Onsager's bound for 40 ions in a round harmonic trap

40 classical point ions move in three dimensions: 30 of kind A (charge q = 2, stiffness s = 1) and 10 of kind B (charge q = 1, stiffness s = 2). A pair at distance r has the energy qq′/r, and the trap gives each particle qsρ²/2, where ρ is its distance from the centre. A charge 4 of the same sign is fixed at the centre. Enclose the lowest energy E₀.

Bounds are rounded outwards (lower ones down, upper ones up). Percentage gaps come from the printed bounds.

Onsager's idea is to smear each charge over a ball of radius a. By Newton's theorem that can only lower the repulsions, and it adds the self-energy 3q²/(5a). The result is a charged fluid, whose energy is convex in its density, so it can't lie below the fluid's equilibrium.

The fluid. A layer that encloses the charge y balances at ρ³ = y/s, and adds (3/2)(sy²)^(1/3) per unit charge, whose integral is 0.9(sy⁵)^(1/3). Stiffer kinds lie inside, with empty gaps between them.
kind | y | ρ | energy
B | 4 to 14 | 1.26 to 1.913 | 80.785
A | 14 to 74 | 2.41 to 4.198 | 1100.703
The total is 1181.488.

Smearing also raises a particle's trap energy by (3/10)qsa². The two costs are least at a³ = q/s, when the ball has the fluid's density, and then total 0.9q²/a. The table uses the unrounded a.
kind | a | cost each | cost in all
A | 1.2599 | 2.85732 | 85.720
B | 0.7937 | 1.13393 | 11.339
Subtracting 97.059 gives E₀ ≥ 1084.42.

The best of 300 numerical descents gives 1084.42 ≤ E₀ ≤ 1087.68. Its particles lie at these ρ:
kind | fluid | crystal | 2a | median distance to the nearest particle of any kind
A | 2.41–4.20 | 30 at 3.34–3.39 | 2.52 | 2.07
B | 1.26–1.91 | 10 at 1.54–1.55 | 1.59 | 1.66

Overlapping balls account for 2.2% of the gap (uncertified, from unrounded values): 72 AA pairs within 2.52, the closest at 2.13 (2.2%) and 12 AB pairs within 2.05, the closest at 1.91 (under 0.1%). The rest is the smeared crystal's energy above the fluid's. Relative to the correlation energy, 93.81, by which the crystal undercuts the 1181.488 of the fluid, the gap is 3.5%. Other shapes, each at its best size, do no better:
smearing | lower bound | gap
hollow spheres | 1079.58 | 8.6%
Gaussian clouds | 1081.13 | 7.0%
balls of one radius, 1.176 | 1081.97 | 6.1%

By the virial theorem the trap holds a third of E₀, so in any ground state its energy is between 361.47 and 362.56.